A Delsarte–Yudin test of the axes through a regular simplex with 13 vertices as a ground state of −ln r on ℝP¹¹

N = 13 undirected axes in ℝ¹² act as classical particles. Two at an angle θ have the distance r = sin θ. The energy E sums −ln r over all 78 pairs, and E₀ is its minimum. The candidate is the axes through the vectors in ℝ¹³ with 1 entry 12 and 12 entries −1, normalized, in the hyperplane of zero sum.

Bounds are rounded outwards (lower ones down, upper ones up).

Each has squared length 156. Moving j of the positive entries, in C(1, j) C(12, j) ways, lowers the dot product by 169j, so the inner product of the unit vectors is 1 − (13/12)j. For axes these inner products are squared.

With t = cos²θ, a pair has f(t) = −½ ln(1 − t). The zonal polynomials of ℝP¹¹ are P₁ = (12t − 1)/11, P₂ = (224t² − 84t + 3)/143, P₃ = (384t³ − 288t² + 48t − 1)/143, … Decimals are calculated from unrounded values, and then rounded.
t | partners n | f | P₁ | P₂ | P₃
1/144 | 12 | 0.003484335 | −1/12 | 11/648 | −37/7776
So E/N = ½ Σ n f = 0.02090601. The candidate's structure factors S_k = 1 + Σ n P_k are S₁ = 0, S₂ = 65/54, S₃ = 611/648, so it's a 1-design. Any configuration's S_k are sums of squares, and for h = Σ c_k P_k,
2E/N = 13c₀ − h(1) + Σ n (f − h) + Σ_(k≥1) c_k S_k.
A bound needs h ≤ f and c₁, c₂, … ≥ 0.

Equality needs h to touch f at the candidate's value of t, tangentially. That takes degree 1, which the design's strength covers. At t = 1/144, f = 0.003484335 and f′ = 0.5034965, so the tangent is h = 0.04194587 + 0.4615385 P₁. The slack f − h = (t − 1/144)² f⁽²⁾(ξ)/2 is nonnegative, like every derivative of f.

Hence E₀/N ≥ (13c₀ − h(1))/2 ≈ (13 × 0.04194587 − 0.503484)/2. Both slack sums vanish exactly on the candidate, so it is a ground state, and 0.020906 ≤ E₀/N ≤ 0.020907. Newton's products have no negative coefficient on P₁, P₂, …, so the proof works for every f with nonnegative derivatives: the candidate is universally optimal in Cohn and Kumar's sense.